Bose–Hubbard model on the ABAB chain at filling 1

Each site of the infinite ABAB chain (sites of two types alternate) holds any number of bosons, n = b†b. An A site (1/2 of all) has 2 neighbours, and a B site has 2 neighbours.
H = −Σ_⟨ij⟩ K_ij + Σ u_i, with K_ij = b_i†b_j + h.c. and u = 10n(n − 1), to which B sites add 10n.
Bound e, the lowest energy per site at mean density ⟨n⟩ = 1.

Bounds and percentage ranges are rounded outwards (lower ends down, upper ends up). Gaps and other percentages come from the printed numbers.

Anderson's bound writes H as a sum of overlapping cluster Hamiltonians h, each at least its lowest level. A chemical potential handles the density: replacing u by v = u − 9.4n shifts e by −9.4. Each h conserves N = Σ n, so small N can be diagonalized (levels at or near the minimum are rounded down, to certified floors). For the tail of large N, h is bounded by a sum of one-site floors, since ±K_ij ≤ n_i + n_j.
A bond, from A to B, has h = −K₁₂ + ½v₁ + ½v₂. On |0, 2⟩, |1, 1⟩, |2, 0⟩ it is [10.6, −√2, 0; −√2, −4.4, −√2; 0, −√2, 0.6]. For N = 0…2 the lowest levels are 0, −4.89258, −4.893178. For whole n the floor is 5n² − 10.7n ≥ 5n − 11.4 on A and 5n² − 5.7n ≥ 5n − 5.7 on B, so h ≥ 5N − 17.1, which is at least −2.1 from N = 3 on. So e ≥ 9.4 − 4.893178 ≥ 4.50682.

For the star of bonds around an A site, let h be 0.8u − 10.69n at the centre, plus the mean of 0.27u − 2.65n − 1.06K over its 2 neighbours. For N = 0…3 the lowest levels are 0, −10.74218, −10.958435, −10.94686. For whole n the floor is 8n² − 19.75n ≥ 2n − 13.75 on the centre and 1.35n² − 1.855n ≥ 2n − 2.505 on each of 2 tips, so h ≥ 2N − 18.76, which is at least −10.76 from N = 4 on.
For the star of bonds around a B site, let h be 0.73u − 11.56n at the centre, plus the mean of 0.2u − 3.52n − 0.94K over its 2 neighbours. For N = 0…6 the lowest levels are 0, −4.42573, −6.33951, −8.049868, −8.0189, −7.6941, −5.73845. For whole n the floor is 7.3n² − 12.5n ≥ 2n − 7.2 on the centre and n² − 3.23n ≥ 2n − 6.69 on each of 2 tips, so h ≥ 2N − 20.58, which is at least −6.58 from N = 7 on.
The stars add up to H with u replaced by u − 14.21n, so e ≥ 14.21 + 1/2 × (−10.958435) + 1/2 × (−8.049868) ≥ 4.70584.

Trial states bound e from above. The best Gutzwiller product of one-site states that was found has n = 1. On-site energy 5 and hopping 0 give e ≤ 5.00000. Products of clusters of 2 sites, holding 1/2 of the bonds, give 4.86950. A pair gas starts from n = 1 everywhere, with energy 5. Exciting a bond to the normalized first-order correction to its two sites costs Δ = 12, with matrix element τ = 0.8√5. Let ψ be the square root of a distribution that excites disjoint bonds with weight y² each, y = 0.14. As ψ ≥ 0 and no off-diagonal element of H is positive, other hops can be dropped, and a bond that is excited with probability w adds at most w(Δ − 2τ/y). The monomer–dimer recursion gives w ≥ 0.0185179. With 1 bond per site that adds at most −0.25101, so e ≤ 4.74899. Matrix-product states of bond dimension 2, 4, 8 and 12 give 4.80820, 4.73916, 4.73915 and 4.73915.

In the table, a cluster's bonds first have equal weights within a class, each with its share of its ends. Then each u, n and bond gets its own weight. The chemical potential is optimized for every entry. Sectors up to the listed N are certified one by one, on symmetric states, which hold the lowest level by Perron–Frobenius. An asterisk means that the tail's floor is reached, so a higher N could do better. Gaps from the reweighted bounds to 4.73915 are relative to T = 0.511, the size of the hopping energy in the matrix-product state.
clusters | sites | N ≤ | states in the largest sector | e ≥ (equal) | e ≥ (reweighted) | gap | seconds
bonds | 2 | 24 | 25 | 4.50682 | 4.50682 | 45% | 0.1
stars | 3, 3 | 6 | 16 | 4.65440 | 4.71199 | 5.3% | 0.2
4 consecutive sites | 4 | 8 | 165 | 4.68343 | 4.72785 | 2.2% | 0.3
5 consecutive sites | 5, 5 | 11 | 693 | 4.69747 | 4.73672 | 0.48% | 2
6 consecutive sites | 6 | 17 | 26334 | 4.70580 | 4.72270* | 3.2% | 49
7 consecutive sites | 7, 7 | 15 | 27192 | 4.71135 | 4.73826* | 0.17% | 23
8 consecutive sites | 8 | 14 | 116280 | 4.71532 | 4.71693 | 4.3% | 140

For the 7 consecutive sites, leaving the weights of n, of u or of the bonds unoptimized gives 4.72991, 4.73001 or 4.73084. With all weights free, also making equivalent sites agree on every P(n) up to n = 4 gives 4.73863. Thus 4.73863 ≤ e ≤ 4.73915, and the Gutzwiller bound is too high by 51% to 52% of T.

With the hopping scaled by s, using reweighted 5 consecutive sites:
s | e ≥ | Gutzwiller e ≤ | its largest |⟨b⟩|
1/4 | 4.98333 | 5.00000 | 0
1/2 | 4.93354 | 5.00000 | 0
3/4 | 4.85114 (limited by the tail) | 5.00000 | 0
5/4 | 4.59063 | 5.00000 | 0
3/2 | 4.41348 | 4.95878 | 0.44
2 | 3.97033 | 4.64726 | 0.68
As e is concave in s, the true hopping energy at s = 1 is at least (4.59063 − 4.73915)/0.25 = −0.59408 and at most (4.73915 − 4.85114)/0.25 = −0.44796.